Ground-state phase diagram of the Ising model on the stacked kagome lattice

The infinite stacked kagome lattice consists of the integer points (x, y, z) with x and y not both even, with metric R² = x² + xy + y² + z². Each site has a spin σ = ±1, and H = Σ J σᵢσⱼ, counting each pair once, with couplings labelled by symmetry class.

class | R² | example | pairs per site
1 | 1 | (1,0,0) to (0,1,0), Δz = 0 | 2
1′ | 1 | (1,0,0) to (1,0,1), Δz = ±1 | 1
2 | 2 | (0,1,0) to (1,0,1) | 4
4′ | 4 | (0,1,0) to (2,1,0), ends share 1 class-1 neighbour | 2

Bound the ground-state energy per site, E₀, for all real J₁, J₁′, J₂ and J₄′.

With spatial averages C = ⟨σᵢσⱼ⟩, the energy per site is E = 2J₁C₁ + J₁′C₁′ + 4J₂C₂ + 2J₄′C₄′. An inequality that holds in every state of a small cluster can be averaged over all the cluster's symmetry images. That makes it a linear constraint on these moments in any configuration, periodic or not. Below, a, b, c, … are the values on a cluster's sites, in order, and brackets give the classes of their pairs.

On the straight row a (0,1,0), b (1,1,0), c (2,1,0) [ab, bc in class 1; ac in 4′], ⟨(a−b+c)²⟩ = 3 − 4C₁ + 2C₄′ ≥ 1, as the sum is odd, so L₁ = 1 − 2C₁ + C₄′ ≥ 0.
On the right triangle a (1,0,0), b (0,1,0), c (1,0,1) [ab in 1; ac in 1′; bc in 2], (b+c−a)² ≥ 1 gives L₂ = 1 − C₁ − C₁′ + C₂ ≥ 0.
On the sites of L₂, (a−b+c)² ≥ 1 gives L₃ = 1 − C₁ + C₁′ − C₂ ≥ 0.
On (0,1,0), (2,1,0), (1,1,1) [ac, bc in 2; ab in 4′], (a+b−c)² ≥ 1 gives L₄ = 1 − 2C₂ + C₄′ ≥ 0.
On the sites of L₄, (a+b+c)² ≥ 1 gives L₅ = 1 + 2C₂ + C₄′ ≥ 0.
On (1,0,0), (0,1,0), (1,1,1) [ab in 1; ac, bc in 2], (a+b−c)² ≥ 1 gives L₆ = 1 + C₁ − 2C₂ ≥ 0.
On the sites of L₆, (a+b+c)² ≥ 1 gives L₇ = 1 + C₁ + 2C₂ ≥ 0.
On the sites of L₁, (a+b+c)² ≥ 1 gives L₈ = 1 + 2C₁ + C₄′ ≥ 0.
On (1,0,0), (0,1,0), (1,1,0) [all pairs in class 1], (a+b+c)² ≥ 1 gives L₉ = 1 + 3C₁ ≥ 0.
On a (1,0,0), b (0,1,0), c (1,1,0), d (1,0,1), e (0,1,1) [ab, ac, bc, de in 1; ad, be in 1′; ae, bd, cd, ce in 2], ⟨(a+b+c−d−e)²⟩ = 5 + 8C₁ − 4C₁′ − 8C₂ ≥ 1, so L₁₀ = 1 + 2C₁ − C₁′ − 2C₂ ≥ 0.
On the sites of L₁₀, ⟨(a+b+c+d+e)²⟩ = 5 + 8C₁ + 4C₁′ + 8C₂ ≥ 1, so L₁₁ = 1 + 2C₁ + C₁′ + 2C₂ ≥ 0.

These, with the obvious 1 − C₄′ ≥ 0, enclose a polytope with 12 vertices. As E is linear, its least value at a vertex bounds E₀ from below.

vertex | k with Lₖ = 0 | C₁ | C₁′ | C₂ | C₄′ | E
I | 1, 2, 3, 4, 6, 10 | 1 | 1 | 1 | 1 | 2J₁ + J₁′ + 4J₂ + 2J₄′
II | 2, 7, 9, 10 | −1/3 | 1 | −1/3 | 1 | (3J₁′ + 6J₄′ − 2J₁ − 4J₂)/3
III | 1, 2, 3, 5, 7, 11 | 1 | −1 | −1 | 1 | 2J₁ − J₁′ − 4J₂ + 2J₄′
IV | 2, 5, 7, 8, 9, 10 | −1/3 | 1 | −1/3 | −1/3 | (3J₁′ − 2J₁ − 4J₂ − 2J₄′)/3
V | 7, 9, 11 | −1/3 | 1/3 | −1/3 | 1 | (J₁′ + 6J₄′ − 2J₁ − 4J₂)/3
VI | 6, 9, 10 | −1/3 | −1/3 | 1/3 | 1 | (4J₂ + 6J₄′ − 2J₁ − J₁′)/3
VII | 3, 6, 9, 11 | −1/3 | −1 | 1/3 | 1 | (4J₂ + 6J₄′ − 2J₁ − 3J₁′)/3
VIII | 3, 4, 6, 8, 9, 11 | −1/3 | −1 | 1/3 | −1/3 | (4J₂ − 2J₁ − 3J₁′ − 2J₄′)/3
IX | 4, 6, 8, 9, 10 | −1/3 | −1/3 | 1/3 | −1/3 | (4J₂ − 2J₁ − J₁′ − 2J₄′)/3
X | 1, 2, 4, 5, 8, 10 | 0 | 1 | 0 | −1 | J₁′ − 2J₄′
XI | 5, 7, 8, 9, 11 | −1/3 | 1/3 | −1/3 | −1/3 | (J₁′ − 2J₁ − 4J₂ − 2J₄′)/3
XII | 1, 3, 4, 5, 8, 11 | 0 | −1 | 0 | −1 | −J₁′ − 2J₄′

Periodic structures realize these:
I: σ = +1 everywhere.
II: σ = +1 only where y ≡ 0 mod 2 (3-site cell).
III: σ = −1 only where z ≡ 0 mod 2 (6-site cell).
IV: σ = −1 only where 2x + y ≡ 0, 3 mod 4 (6-site cell).
V: σ = −1 only at (0,1,0), (1,1,0), (1,1,1), with periods (2,0,0), (0,2,0), (0,0,2) (6-site cell).
VI: σ = +1 only at (1,0,0), (1,1,1), with periods (2,0,0), (0,2,0), (0,0,2) (6-site cell).
VII: σ = −1 only where x + y + z ≡ 0 mod 2 (6-site cell).
VIII: σ = −1 only where 2x + y + 2z ≡ 0, 1 mod 4 (6-site cell).
IX: σ = +1 only where x − y + z ≡ 0 mod 3 (9-site cell).
X: σ = −1 only at (1,0,0), (3,0,0), (0,1,0), (1,1,0), (0,3,0), (3,3,0), with periods (0,0,1), (4,0,0), (0,4,0) (12-site cell).
XI: σ = −1 only at (1,0,0), (0,1,0), (1,3,0), (0,1,1), (1,2,1), (1,3,1), with periods (2,0,0), (0,0,2), (−2,4,0) (12-site cell).
XII: σ = −1 only at (1,0,0), (3,0,0), (0,1,0), (1,1,0), (0,3,0), (3,3,0), (2,1,1), (3,1,1), (1,2,1), (3,2,1), (1,3,1), (2,3,1), with periods (0,0,2), (4,0,0), (0,4,0) (24-site cell).

As all 12 are realized, the bound is always exact. A realized vertex is a ground state wherever no adjacent vertex (in brackets) is lower, for example:
X: J₁ + 2J₂ + 2J₄′ ≥ 0 (I), J₁ + 2J₄′ ≥ J₁′ + 2J₂ (III), 2J₄′ ≥ J₁ + 2J₂ (IV), 2J₂ + 2J₄′ ≥ J₁ + 2J₁′ (IX), J₁′ ≤ 0 (XII).
XI: 2J₁ + 2J₄′ ≥ J₁′ + 2J₂ (III), J₁′ ≥ 0 (IV), J₄′ ≥ 0 (V), 2J₂ ≥ J₁′ (VIII), J₁ + 2J₂ ≥ 2J₁′ + 2J₄′ (XII).
XII: J₁ + J₁′ + 2J₂ + 2J₄′ ≥ 0 (I), J₁ + 2J₄′ ≥ 2J₂ (III), 2J₂ + 2J₄′ ≥ J₁ (VIII), J₁′ ≥ 0 (X), 2J₁′ + 2J₄′ ≥ J₁ + 2J₂ (XI).

The last table starts from the box in which each moment has its own range, and admits the Lₖ by cluster size. It counts the region's vertices and those that a structure realizes. The searches whose results were kept took 0.8 s.

inequalities | vertices | realized | relative volume
none | 16 | 2 | 9.82
up to 3 sites | 12 | 8 | 1.30
up to 5 sites | 12 | 12 | 1.00